Weighted clusters for the SU(4) Heisenberg model on the ruby lattice with centred triangles, J = (1, 1, 1)

SU(4) spins, each with four colours, sit on the infinite ruby lattice with centred triangles. Its 2D cell has eight sites (A1 to A6, B1, B2), and A6(0,1) is A6 shifted by (0,1) cells. Each cell's 18 bonds form three symmetry classes:
class 1, J₁ = 1: A1–A2, A1–A5, A2–A5, A3–A4, A3–A6, A4–A6 (making triangles)
class 2, J₂ = 1: A1–A3, A1–A6(0,1), A2–A3(1,0), A2–A4(0,1), A4–A5, A5–A6(1,0) (making hexagons)
class 3, J₃ = 1: A1–B2, A2–B2, A3–B1, A4–B1, A5–B2, A6–B1 (spokes, making three-arm stars)
H = Σ J Pᵢⱼ counts each bond once. Pᵢⱼ swaps two sites' colours. Bound the ground-state energy per site, e.

Bounds are rounded outwards (lower ones down, upper ones up). Gaps and percentages come from the printed numbers.

Let p₁, p₂, p₃ be the means of ⟨P⟩ over each class. Then e = 0.75 p₁ + 0.75 p₂ + 0.75 p₃. The contents of Young diagrams with at most four rows show p₃ ≥ −1 on a bond and 2p₁ + 2p₂ + p₃ ≥ −3 on a five-arm star (A1, A2, A3, A5, B2, A6(0,1)). Multiplying by 0.375 and 0.375 and summing gives e ≥ −1.5000.

Any state bounds e from above. These repeat a unit along the given cell vectors, perhaps with commuting or disjoint gates on top, so that interval arithmetic can evaluate them on the infinite lattice.
optimized unit | repeated by | e ≤
eight unentangled spins | (1,0) (0,1) | 10⁻⁶
one 8-site cluster | (1,0) (0,1) | −1.3472
two 8-site clusters joined by four 2-site gates | (1,0) (1,−2) | −1.3472

For Anderson's cluster bound, spread one cell's total couplings, 6 for p₁, 6 for p₂ and 6 for p₃, over the matching terms in a cluster, to make an operator W. Averaged over its symmetry copies, ⟨W⟩ = 8e in the ground state, so e ≥ λ/8 for its lowest eigenvalue λ. The weights can be tuned, and other terms added with weights that cancel over equivalent places, since neither changes that average. These are four of 20 clusters tried with tuned weights, each the best trade-off of bound and simplicity in its size range, except II, picked as a weaker contrast:
I, A1 with three of its five neighbours and three further sites: A1, B2, A2, A5, A3(1,0), A6(1,0), B1(1,0)
II, a triangle with two of its five neighbours and two further sites: A1, A5, B2, A6(1,0), A6(0,1), A3(1,0), A4(0,1)
III, B1 with its three neighbours and five further sites: B1, A3, A4, A6, A1(0,−1), A2(0,−1), B2(0,−1), A5, A5(−1,0)
IV, B1 with its three neighbours and six further sites: B1, A3, A4, A6, A1, A5, A1(0,−1), A2(−1,0), A2(0,−1), A5(−1,0)

The table has certified lower bounds on e, with the number of free weights in brackets. The gap is from a row's best bound to the best trial state's energy, relative to 1.9097, that state's depth below the infinite-temperature energy 0.5625.
cluster | sites | bonds by class | equal weights | tuned weights | added pair terms | added three-site terms | gap | seconds
I | 7 | 4+2+5 | −1.5839 | −1.5365 (4) | −1.5360 (5) | −1.5360 (12) | 9.9% | 0.6
II | 7 | 3+2+2 | −1.8706 | −1.8583 (1) | −1.7073 (3) | −1.7065 (4) | 19% | 0.5
III | 9 | 4+4+5 | −1.5156 | −1.4413 (5) | −1.4361 (9) | not run | 4.7% | 1
IV | 10 | 6+6+3 | −1.4473 | −1.4262 (1) | none free | not run | 4.1% | 2
On IV, tuned weights close 21% of the gap from −1.4473 and added pair terms none.

Number the sites of IV from 1 to 10. Each row's terms share its weight evenly.
for | terms | equal weight | mean in a ground state of that W | tuned weight
p₁ | 2–3, 2–4, 3–4 | 3 | −0.825 | 5.8
p₁ | 5–6, 7–9, 8–10 | 3 | −0.913 | 0.2
p₂ | 2–5, 2–8, 3–6, 3–9, 4–7, 4–10 | 6 | −0.130 | 6
p₃ | 1–2, 1–3, 1–4 | 6 | −0.930 | 6
Equal weights let p₁ be −0.913 on 5–6 but −0.825 on the equivalent 2–3. Tuning gives these two terms the weights 0.067 and 1.9, and both means become −0.880 in a mixture of the tuned W's lowest states. For the Young diagrams [3,3,3,1], [4,2,2,2], [3,3,2,2], [4,3,2,1], [4,4,1,1], W's lowest levels are −11.4111, −11.4082, −11.4065, −11.3732, −11.3429, and no other sector goes below the least of them. With these rounded weights, interval Cholesky factorization proves W ≥ −11.4111, so e ≥ −1.4264. The table's −1.4262 comes from a separate certificate, with the weights tuned to seven decimals.

The best lower bound is the table's entry for IV with tuned weights, whose certificate isn't printed. So −1.4262 ≤ e ≤ −1.3472, which is 1.3472 to 1.4262 below the unentangled state's 0. Diagonalizing 8 sites with periods (1,0) (0,1) gives an uncertified −1.4268, which the lower bound rules out for the infinite lattice.
uncertified mean | optimum of cluster IV | best trial state | difference × coefficient in e
p₁ | −0.8800 | −0.9649 | −0.0637
p₂ | −0.0680 | 0.1549 | 0.1672
p₃ | −0.9536 | −0.9862 | −0.0245
The last column adds up to 0.0790, which is cluster IV's gap.

Retuning cluster I, without added terms, at other values of J₃ gives these bounds, beside its uncertified means:
J₃ | e ≥ | p₁ | p₂ | p₃
0.25 | −1.1042 | −0.65 | −0.70 | −0.49
0.5 | −1.2231 | −0.73 | −0.54 | −0.73
0.75 | −1.3717 | −0.77 | −0.42 | −0.85
1.25 | −1.7082 | −0.82 | −0.30 | −0.93
1.5 | −1.8829 | −0.84 | −0.26 | −0.94
2 | −2.2374 | −0.87 | −0.21 | −0.95
Used as a trial state at another J₃, the original ground state has energy e + (0.75 p₃)(J₃ − 1), which can't be below that row's bound. Since e ≤ −1.3472, J₃ = 0.25 gives p₃ ≤ (−1.1042 + 1.3472)/(−0.5625) ≤ −0.432.